Ground-state phase diagram of the Ising model on the layered tetragonal lattice

The infinite layered tetragonal lattice consists of the integer points (x, y, z), with metric R² = 2x² + 2y² + 3z². Each site has a spin σ = ±1, and H = Σ J σᵢσⱼ, counting each pair once, with couplings labelled by symmetry class.

class | R² | example | pairs per site
1 | 2 | (0,0,0) to (1,0,0) | 2
2 | 3 | (0,0,0) to (0,0,1) | 1
5 | 7 | (0,0,0) to (1,1,1) | 4
6 | 8 | (0,0,0) to (2,0,0) | 2

Bound the ground-state energy per site, E₀, for all real J₁, J₂, J₅ and J₆.

With spatial averages C = ⟨σᵢσⱼ⟩, the energy per site is E = 2J₁C₁ + J₂C₂ + 4J₅C₅ + 2J₆C₆. An inequality that holds in every state of a small cluster can be averaged over all the cluster's symmetry images. That makes it a linear constraint on these moments in any configuration, periodic or not. Below, a, b, c, … are the values on a cluster's sites, in order, and brackets give the classes of their pairs.

On the straight row a (0,0,0), b (1,0,0), c (2,0,0) [ab, bc in class 1; ac in 6], ⟨(a−b+c)²⟩ = 3 − 4C₁ + 2C₆ ≥ 1, as the sum is odd, so L₁ = 1 − 2C₁ + C₆ ≥ 0.
On the triangle a (0,0,0), b (2,0,0), c (1,1,1) [ac, bc in 5; ab in 6], (a+b−c)² ≥ 1 gives L₂ = 1 − 2C₅ + C₆ ≥ 0.
On the sites of L₂, (a+b+c)² ≥ 1 gives L₃ = 1 + 2C₅ + C₆ ≥ 0.
On the sites of L₁, (a+b+c)² ≥ 1 gives L₄ = 1 + 2C₁ + C₆ ≥ 0.
On the tetrahedron a (1,1,0), b (1,0,0), c (0,0,0), d (0,0,1) [ab, bc in 1; cd in 2; da in 5], one of a = b, b = c, c = d, d ≠ a must fail. Their failure rates obey 2(1 − C₁)/2 + (1 − C₂)/2 + (1 + C₅)/2 ≥ 1, or L₅ = 2 − 2C₁ − C₂ + C₅ ≥ 0.
On the tetrahedron a (0,0,0), b (1,0,0), c (1,1,0), d (0,0,1) [ab, bc in 1; da in 2; cd in 5], one of a = b, b = c, c = d, d ≠ a must fail. Their failure rates obey 2(1 − C₁)/2 + (1 − C₅)/2 + (1 + C₂)/2 ≥ 1, or L₆ = 2 − 2C₁ + C₂ − C₅ ≥ 0.
On the tetrahedron a (0,0,0), b (0,0,1), c (1,1,0), d (1,0,0) [cd, da in 1; ab in 2; bc in 5], one of a = b, b ≠ c, c ≠ d, d ≠ a must fail. Their failure rates obey (1 − C₂)/2 + (1 + C₅)/2 + 2(1 + C₁)/2 ≥ 1, or L₇ = 2 + 2C₁ − C₂ + C₅ ≥ 0.
On the tetrahedron a (1,1,0), b (0,0,1), c (0,0,0), d (1,0,0) [cd, da in 1; bc in 2; ab in 5], one of a = b, b ≠ c, c ≠ d, d ≠ a must fail. Their failure rates obey (1 − C₅)/2 + (1 + C₂)/2 + 2(1 + C₁)/2 ≥ 1, or L₈ = 2 + 2C₁ + C₂ − C₅ ≥ 0.
On a (−1,0,0), b (0,0,0), c (1,0,0), d (0,−1,1), e (0,0,1), f (0,1,1), add these lines, whose means follow the arrows:
  −(ab + bc + de + ef) → −4C₁
  −2be → −2C₂
  ad + af + cd + cf → 4C₅
  ac + df → 2C₆
Over 2⁶ states the least sum is −4, so L₉ = 2 − 2C₁ − C₂ + 2C₅ + C₆ ≥ 0.
On the sites of L₉, add:
  −(ab + bc + de + ef) → −4C₁
  2be → 2C₂
  −(ad + af + cd + cf) → −4C₅
  ac + df → 2C₆
Over 2⁶ states the least sum is −4, so L₁₀ = 2 − 2C₁ + C₂ − 2C₅ + C₆ ≥ 0.
On the sites of L₉, add:
  ab + bc + de + ef → 4C₁
  −2be → −2C₂
  ad + af + cd + cf → 4C₅
  ac + df → 2C₆
Over 2⁶ states the least sum is −4, so L₁₁ = 2 + 2C₁ − C₂ + 2C₅ + C₆ ≥ 0.
On the sites of L₉, add:
  ab + bc + de + ef → 4C₁
  2be → 2C₂
  −(ad + af + cd + cf) → −4C₅
  ac + df → 2C₆
Over 2⁶ states the least sum is −4, so L₁₂ = 2 + 2C₁ + C₂ − 2C₅ + C₆ ≥ 0.

These, with the obvious 1 + C₂ ≥ 0, 1 − C₂ ≥ 0 and 1 − C₆ ≥ 0, enclose a polytope with 12 vertices. As E is linear, its least value at a vertex bounds E₀ from below.

vertex | k with Lₖ = 0 | C₁ | C₂ | C₅ | C₆ | E
I | 1, 2, 5, 6, 10 | 1 | 1 | 1 | 1 | 2J₁ + J₂ + 4J₅ + 2J₆
II | 1, 3, 5, 6, 9 | 1 | −1 | −1 | 1 | 2J₁ − J₂ − 4J₅ + 2J₆
III | 3, 5, 7, 9, 11 | 0 | 1 | −1 | 1 | J₂ − 4J₅ + 2J₆
IV | 2, 6, 8, 10, 12 | 0 | −1 | 1 | 1 | 4J₅ + 2J₆ − J₂
V | 2, 4, 7, 8, 12 | −1 | 1 | 1 | 1 | J₂ + 4J₅ + 2J₆ − 2J₁
VI | 3, 4, 7, 8, 11 | −1 | −1 | −1 | 1 | 2J₆ − 2J₁ − J₂ − 4J₅
VII | 1, 5, 9 | 1/2 | 1 | 0 | 0 | J₁ + J₂
VIII | 1, 6, 10 | 1/2 | −1 | 0 | 0 | J₁ − J₂
IX | 1, 2, 3, 4, 9, 11 | 0 | 1 | 0 | −1 | J₂ − 2J₆
X | 1, 2, 3, 4, 10, 12 | 0 | −1 | 0 | −1 | −J₂ − 2J₆
XI | 4, 7, 11 | −1/2 | 1 | 0 | 0 | J₂ − J₁
XII | 4, 8, 12 | −1/2 | −1 | 0 | 0 | −J₁ − J₂

Periodic structures realize these:
I: σ = +1 everywhere.
II: σ = −1 only where z ≡ 0 mod 2 (2-site cell).
III: σ = −1 only where y ≡ 0 mod 2 (2-site cell).
IV: σ = −1 only where y + z ≡ 0 mod 2 (2-site cell).
V: σ = −1 only where x + y ≡ 0 mod 2 (2-site cell).
VI: σ = −1 only where x + y + z ≡ 0 mod 2 (2-site cell).
VII: σ = −1 only where y ≡ 0, 1 mod 4 (4-site cell).
VIII: σ = −1 only where y + 2z ≡ 0, 1 mod 4 (4-site cell).
IX: σ = −1 only where x − y ≡ 0, 1 mod 4 (4-site cell).
X: σ = −1 only where x − y + 2z ≡ 0, 1 mod 4 (4-site cell).
XI: σ = −1 only where 2x + y ≡ 0, 1 mod 4 (4-site cell).
XII: σ = −1 only where 2x + y + 2z ≡ 0, 1 mod 4 (4-site cell).

As all 12 are realized, the bound is always exact. A realized vertex is a ground state wherever no adjacent vertex (in brackets) is lower, for example:
X: J₁ + J₂ + 2J₅ + 2J₆ ≥ 0 (I), J₁ + 2J₆ ≥ 2J₅ (II), J₅ + J₆ ≥ 0 (IV), J₂ + 2J₅ + 2J₆ ≥ J₁ (V), 2J₆ ≥ J₁ + 2J₅ (VI), J₁ + 2J₆ ≥ 0 (VIII), J₂ ≥ 0 (IX), 2J₆ ≥ J₁ (XII).
XI: J₁ + 2J₆ ≥ 4J₅ (III), 4J₅ + 2J₆ ≥ J₁ (V), 2J₆ ≥ J₁ + 2J₂ + 4J₅ (VI), J₁ ≥ 2J₆ (IX).
XII: J₁ + 4J₅ + 2J₆ ≥ 0 (IV), 2J₂ + 4J₅ + 2J₆ ≥ J₁ (V), 2J₆ ≥ J₁ + 4J₅ (VI), J₁ ≥ 2J₆ (X).

The last table starts from the box in which each moment has its own range, and admits the Lₖ by cluster size. It counts the region's vertices and those that a structure realizes. The searches whose results were kept took 0.7 s.

inequalities | vertices | realized | relative volume
none | 16 | 4 | 3.69
up to 3 sites | 10 | 6 | 1.23
up to 4 sites | 12 | 8 | 1.03
up to 6 sites | 12 | 12 | 1.00